Closed-walk bounds for the Γ-matrix Kitaev model on a bond-depleted simple cubic lattice, K = (3, 2, 1, 3)

Spins 3/2, each with five anticommuting Hermitian matrices Γ that square to 1, sit on an infinite simple cubic lattice with 1/3 of its bonds removed. Its 3D cell has four sites (A1, A2, B1, B2), and B2(0,0,−1) is B2 shifted by (0,0,−1) cells. Each cell's eight bonds form four symmetry classes:
class 1, K₁ = 3: A1–B1, A2–B2 (making dimers)
class 2, K₂ = 2: A1–B2(0,0,−1), A2–B1(0,1,0) (making dimers)
class 3, K₃ = 1: A1–B1(−1,0,0), A2–B2(1,0,0) (making dimers)
class 4, K₄ = 3: A1–A2, A1–A2(0,−1,−1) (making chains)
A site uses a different Γ for each of its bonds in H = Σ K ΓᵢΓⱼ. Bound the ground-state energy per site, e, without assuming a flux sector.

Bounds are rounded outwards (lower ones down, upper ones up). Gaps come from the printed bounds.

Kitaev's mapping turns H into free Majorana fermions with conserved bond signs uᵢⱼ = −uⱼᵢ = ±1. For the best signs, e = −⟨|ε|⟩/2, averaged over the eigenvalues ε of Mᵢⱼ = iKuᵢⱼ. Row sums show |ε| ≤ 12. The moments μₙ = ⟨εⁿ⟩ count closed walks, and odd loops cancel against their reverses. Let w₁, w₂, w₃ be the mean product of iu around these loops, from −1 (π flux) to 1:
w₁: A1–A2–B2–A1(0,0,1)–A2(0,−1,0)–B1, two hexagons a cell
w₂: A1–A2–B2(1,0,0)–A2(1,0,0)–A1(1,0,0)–B1, two hexagons a cell
w₃: A1–B1–A2(0,−1,0)–B2(0,−1,0)–A2(−1,−1,0)–B1(−1,0,0), two hexagons a cell
With ΣK² = 32 at A1 and 14 at B1,
  μ₂ = 23
  μ₄ = 1041
  μ₆ = 55946 + 1944w₁ + 486w₂ + 216w₃
  μ₈ = 3240697 + 290304w₁ + 76464w₂ + 31680w₃ + 52488v
where −1 ≤ v ≤ 1 averages the 22 further loops a cell that 8 steps can trace.

Cauchy–Schwarz gives e ≥ −√μ₂/2 ≥ −2.3980. An even polynomial that touches t = |ε| from above at 3 and 8 uses more:
  83520 + 13465t² − 170t⁴ + t⁶ − 63888t = (t − 3)²(t − 8)²(145 + 22t + t²) ≥ 0.
Averaging gives 63888⟨|ε|⟩ ≤ 272191 + 1944w₁ + 486w₂ + 216w₃, which is at most 274837, at w₁ = 1, w₂ = 1 and w₃ = 1. So e ≥ −274837/127776 > −2.1510.

For a trial sector, take u = 1 along each bond as listed, but −1 on A1–B1 and A2–B2(1,0,0), repeated in every cell. Then w₁ = 1, w₂ = 1 and w₃ = 1, and this sector has μ₄ = 1041 and μ₆ = 58592. Hölder's inequality gives e ≤ −√(μ₂³/μ₄)/2 ≤ −1.7093, and polynomials under |ε| of degree 8, 12 and 32 give −1.8999, −1.9703 and −2.0354. An uncertified band sum is −2.0498.

Any even polynomial above |ε| on [0, 12] bounds e from below once every loop is given its worst flux. A linear program picks one of each degree, and Sturm's theorem checks it. The last two columns describe the uncertified optimum, and like the gap they use the loop relations.
degree | loop types | e ≥ | with loop relations | relative gap to −2.0354 | touches at t | w₁, w₂, w₃
2 | 0 | −2.3980 | −2.3980 | 18% | 4.8 | –
4 | 0 | −2.2957 | −2.2957 | 13% | 4.3, 12.0 | –
6 | 3 | −2.1490 | −2.1490 | 5.6% | 3.0, 7.7 | 1, 1, 1
8 | 10 | −2.1394 | −2.1321 | 4.8% | 2.8, 7.4, 12.0 | 1, 1, 1
10 | 39 | −2.1156 | −2.0978 | 3.1% | 2.2, 6.1, 8.6 | 1, 1, 1
12 | 198 | −2.1143 | −2.0925 | 2.8% | 2.1, 5.8, 8.5, 12.0 | 1, 1, 1
The 6580 loop relations at degree 12 are among the linear inequalities that follow when two loops' signs fix that of a third.

The best lower bound is the table's entry for degree 12 with loop relations, from a separate polynomial that isn't printed. So −2.0925 ≤ e ≤ −2.0354. The 0.0571 between the bounds is too wide for this energy argument to fix the sign of w₁, w₂ or w₃.